Critical couplings of the well e^(−r³), from Birman–Schwinger traces

In the continuum in three dimensions, H = −∇² − g v(r) (ħ = 1, mass ½), with v(r) = e^(−r³). Bound states with ℓ = 0 appear at couplings g₁ < g₂ < …. Bound the first two from the sums Tₙ = Σⱼ gⱼ⁻ⁿ, then repeat for ℓ = 1 and for ℓ = 2.

Bounds are rounded outwards (lower ones down, upper ones up). Percentages come from the printed numbers.

At zero energy the radial function is f, with f″ + 2f′/r = −g v f and f(0) = 1. It decays when the Jost function D(g) = f(∞) vanishes. Expanding f = Σ(−g)ⁿfₙ gives f₀ = 1 and fₙ₊₁(r) = ∫₀^r s v(s) [1 − s/r] fₙ(s) ds, and these nested integrals were enclosed with piecewise Taylor polynomials in 0.2 s. With D = Σ(−g)ⁿdₙ:

d₁ = ∫ r v dr ≈ 0.4513726
d₂ ≈ 0.04046157, d₃ ≈ 0.001526069, d₄ ≈ 0.00003163569, d₅ ≈ 4.145502×10⁻⁷

Decimals are shown rounded, and later steps use unrounded values. D is the determinant Π(1 − g/gⱼ) of a positive kernel, so T₁ = d₁, T₂ = d₁T₁ − 2d₂, and so on by Newton's identities:

T₂ ≈ 0.20373727 − 0.08092313 ≈ 0.1228141
T₃ ≈ 0.055434941 − 0.018263244 + 0.004578207 ≈ 0.04174990
T₄ ≈ 0.01884477 − 0.004969252 + 0.0006888258 − 0.0001265427 ≈ 0.01443780
T₅ ≈ 0.005002776

Positivity means Tₙ^(−1/n) < g₁ < Tₙ₋₁/Tₙ. By Bonferroni's inequalities, the first zero of D cut off at order n is a lower bound for odd n and an upper one for even n. A validated node count gives 2.88510567 < g₁ < 2.88510568, and brackets give each printed bound's relative error, from the middle of that interval.

n | Tₙ^(−1/n) | Tₙ₋₁/Tₙ | zero at order n
1 | 2.21 (23%) | none | 2.21 (23%)
2 | 2.853 (1.1%) | 3.68 (28%) | 3.05 (5.7%)
3 | 2.8825 (0.090%) | 2.942 (2.0%) | 2.8768 (0.29%)
4 | 2.88486 (0.0085%) | 2.8918 (0.23%) | 2.88543 (0.011%)
5 | 2.885079 (0.00092%) | 2.88596 (0.030%) | 2.8850973 (0.00029%)

Four traces also define a 2×2 Ritz problem, (T₁ − gT₂)(T₃ − gT₄) = (T₂ − gT₃)², or g² − 46.14106g + 124.9201 = 0. Its roots G₁ ≈ 2.88813 and G₂ ≈ 43.253 give g₁ ≤ 2.8882, 2.2 times closer than T₃/T₄, and g₂ ≤ 43.3. Taking G₂⁻⁴ ≈ 2.86×10⁻⁷ out of T₄ raises that trace's bound from 2.884860 to g₁ ≥ 2.884874, which removes 5.7% of its error. Taking G₁⁻² ≈ 0.11989 out of T₂ gives g₂ ≥ 18.4, which is 14% below the node count's g₂ ≈ 21.366.

For ℓ = 1, the kernel is [1 − (s/r)³]/3:
d₁ = ∫ r v dr/3 ≈ 0.1504575
d₂ ≈ 0.007705903, d₃ ≈ 0.0001992312, d₄ ≈ 3.106991×10⁻⁶
T₂ ≈ 0.022637474 − 0.015411807 ≈ 0.007225667
T₃ ≈ 0.0010871562 − 0.0011594113 + 0.0005976937 ≈ 0.0005254386
T₄ ≈ 0.000079056205 − 0.000055680294 + 0.000029975844 − 0.000012427966 ≈ 0.00004092379
Then g² − 120.3433g + 1368.576 = 0, so 12.503 ≤ g₁ ≤ 12.72 and, from T₂, 30.9 ≤ g₂ ≤ 107.7.

For ℓ = 2, the kernel is [1 − (s/r)⁵]/5:
d₁ = ∫ r v dr/5 ≈ 0.09027453
d₂ ≈ 0.003210839, d₃ ≈ 0.00006263489, d₄ ≈ 7.771682×10⁻⁷
T₂ ≈ 0.008149490639 − 0.006421677143 ≈ 0.001727813
T₃ ≈ 0.00015597755 − 0.00028985694 + 0.00018790467 ≈ 0.00005402528
T₄ ≈ 4.8771065×10⁻⁶ − 5.5477302×10⁻⁶ + 5.6543351×10⁻⁶ − 3.1086727×10⁻⁶ ≈ 1.875039×10⁻⁶
Then g² − 236.5290g + 5893.601 = 0, so 27.02 ≤ g₁ ≤ 28.4 and, from T₃, 46.5 ≤ g₂ ≤ 209.

In these two cases node counts give g₁ ≈ 12.534 and 27.268, and g₂ ≈ 40.236 and 64.020, so g₂/g₁ goes from 7.41 to 3.21 and 2.35. Bargmann's 1/T₁ now falls short of g₁ by 47% and 59%, and T₂^(−1/2) by 6.1% and 12%. These intervals don't order the second ℓ = 0 level and the first ℓ = 2 level, which the node count puts at g ≈ 21.366 and 27.268.